Bottom of the lowest band, from local energies, in a tetragonal lattice with space group P4̄b2

A particle in the infinite continuum has H = −∇² + V, where

V = 2 C₁ − 0.8 C₂ + 0.5 C₃
C₁ = cos z
C₂ = cos 2x sin z − cos 2y sin z
C₃ = sin 2x sin y − sin x sin 2y

The coordinates are the phases bᵢ·r of the cell's reciprocal basis, so ∇² = ∂x² + ∂y² + 0.75∂z², with energies in units of ħ²b₁²/2m. Reciprocal vectors G = (h, j, l) have integer entries, and |G|² = h² + j² + 0.75l². Bound the least energy E₀, which is measured from V's mean.

Bounds are rounded outwards (lower ones down, upper ones up). Percentages come from the printed numbers.

Term by term V ≥ −(2×1 + 0.8×2 + 0.5×2) = −4.6, and subdividing the cell proves V ≥ v = −2.83. To improve on E₀ ≥ −2.83, write H = (∇ + ∇S)†·(∇ + ∇S) + ε, with S real and periodic. Here ε = V + ∇²S − |∇S|² is the local energy of exp(−S). The first term is nonnegative and annihilates exp(−S), so min ε ≤ E₀ ≤ max ε (Barta).

Build S from C₁, C₂ and C₃. Each symmetrized wave C below has −∇²C = tC, so its coefficient in ∇Cᵢ·∇Cⱼ is that in CᵢCⱼ times (tᵢ + tⱼ − t)/2.

wave | t | size at most
C₁ | 0.75 | 1
C₂ | 4.75 | 2
C₃ | 5 | 2
C₄ = cos x cos y | 2 | 1
C₅ = cos 2z | 3 | 1
C₆ = cos 2x + cos 2y | 4 | 2
C₇ = sin 2x sin y cos z − sin x sin 2y cos z | 5.75 | 2
C₈ = sin 2x sin y sin z + sin x sin 2y sin z | 5.75 | 2
C₉ = cos 2x sin 2z − cos 2y sin 2z | 7 | 2
C₁₀ = cos 2x cos 2y | 8 | 1
C₁₁ = cos 3x cos y + cos x cos 3y | 10 | 2
C₁₂ = cos 2x cos 2y cos 2z | 11 | 1
C₁₃ = sin 3x sin 2y sin z + sin 2x sin 3y sin z | 13.75 | 2
C₁₄ = cos 4x + cos 4y | 16 | 2
C₁₅ = sin 4x sin y sin z + sin x sin 4y sin z | 17.75 | 2
C₁₆ = cos 3x cos 3y | 18 | 1
C₁₇ = cos 4x cos 2z + cos 4y cos 2z | 19 | 2
C₁₈ = cos 4x cos 2y + cos 2x cos 4y | 20 | 2

C₁² = 1/2 + (1/2) C₅, so |∇C₁|² = 3/8 − (3/8) C₅
C₁C₂ = (1/2) C₉, so ∇C₁·∇C₂ = −(3/8) C₉
C₁C₃ = C₇, so ∇C₁·∇C₃ = 0
C₂² = 1/2 − (1/2) C₅ − C₁₀ + C₁₂ + (1/4) C₁₄ − (1/4) C₁₇, so |∇C₂|² = 19/8 − (13/8) C₅ − (3/4) C₁₀ − (3/4) C₁₂ − (13/16) C₁₄ + (19/16) C₁₇
C₂C₃ = (1/2) C₈ − (1/2) C₁₃ + (1/2) C₁₅, so ∇C₂·∇C₃ = C₈ + C₁₃ − 2 C₁₅
C₃² = 1/2 − (1/2) C₄ − (1/4) C₆ + (1/2) C₁₁ − (1/4) C₁₄ − (1/2) C₁₆ + (1/4) C₁₈, so |∇C₃|² = 5/2 − 2 C₄ − (3/4) C₆ + (3/4) C₁₄ + 2 C₁₆ − (5/4) C₁₈

For S = s₁C₁ + s₂C₂ + s₃C₃, ε has mean −0.375 s₁² − 2.375 s₂² − 2.5 s₃², and its terms include C₁ times 2 − 0.75 s₁, C₂ times −0.8 − 4.75 s₂ and C₃ times 0.5 − 5 s₃.

The coefficients 8/3, −16/95 and 0.1 would make ∇²S cancel V. Tuned for a term-by-term estimate, S = 0.33 C₁ − 0.17 C₂ + 0.1 C₃ gives
ε = −0.134475 + 1.7525 C₁ + 0.0075 C₂ + 0.02 C₄ + 0.0878 C₅ + 0.0075 C₆ + 0.034 C₈ − 0.042075 C₉ + 0.021675 C₁₀ + 0.021675 C₁₂ + 0.034 C₁₃ + 0.01598125 C₁₄ − 0.068 C₁₅ − 0.02 C₁₆ − 0.03431875 C₁₇ + 0.0125 C₁₈.
The waves add up to at most 2.436 in size, so E₀ ≥ −2.58.

Tuned for the true minimum, S = 0.94 C₁ − 0.13 C₂ + 0.094 C₃ gives
ε = −0.3935775 + 1.295 C₁ − 0.1825 C₂ + 0.03 C₃ + 0.017672 C₄ + 0.3588125 C₅ + 0.006627 C₆ + 0.02444 C₈ − 0.09165 C₉ + 0.012675 C₁₀ + 0.012675 C₁₂ + 0.02444 C₁₃ + 0.00710425 C₁₄ − 0.04888 C₁₅ − 0.017672 C₁₆ − 0.02006875 C₁₇ + 0.011045 C₁₈.
At (0, π/2, π), ε ≈ −1.38, and subdivision proves −1.42 ≤ ε ≤ 1.4 everywhere.

Since min ε is concave in S, it can be maximized numerically, and then proved by subdivision. The listed waves join S in order of their terms' sizes in the last ε above. The shortfall is measured from the upper end of −1.24528 ≤ E₀ ≤ −1.24527, which Ritz's method and a Schur complement give in 471 fully symmetric functions (the ground state is positive, so it has that symmetry).

waves in S | rounded coefficients of C₁, C₂, C₃ | E₀ ≥ | relative shortfall | time
C₁, C₂ and C₃ | 0.94, −0.13, 0.094 | −1.419 | 14% | 0.1 s
+ C₅, C₉ | 1.2, −0.14, 0.09 | −1.360 | 9.2% | 0.6 s
+ C₈, C₁₃, C₁₅ | 1.3, −0.15, 0.10 | −1.327 | 6.6% | 1.9 s
+ C₄, C₁₄, C₁₆, C₁₇, C₁₈ | 1.3, −0.15, 0.10 | −1.283 | 3.0% | 0.8 s
+ C₆, C₇, C₁₀, C₁₁, C₁₂ | 1.3, −0.15, 0.10 | −1.273 | 2.2% | 0.9 s
+ 18 more from the previous row's ε | 1.5, −0.16, 0.10 | −1.2537 | 0.68% | 2.1 s

Add one wave to C₁, C₂ and C₃ and optimize again, for six of the 15 others. C₅ with a rounded coefficient of 0.050 gives E₀ ≥ −1.375 (removing 25% of the shortfall), C₈ with 0.00099 gives −1.414 (2.9%) and C₁₅ with −0.0029 gives −1.392 (16%). C₉, C₁₃ and C₁₇ each remove little or nothing.

Second-order perturbation theory gives −2²×(1/2)/0.75 − 0.8²×(1/2)/4.75 − 0.5²×(1/2)/5 ≈ −2.759, which is provably too low, by about 122% of |E₀|.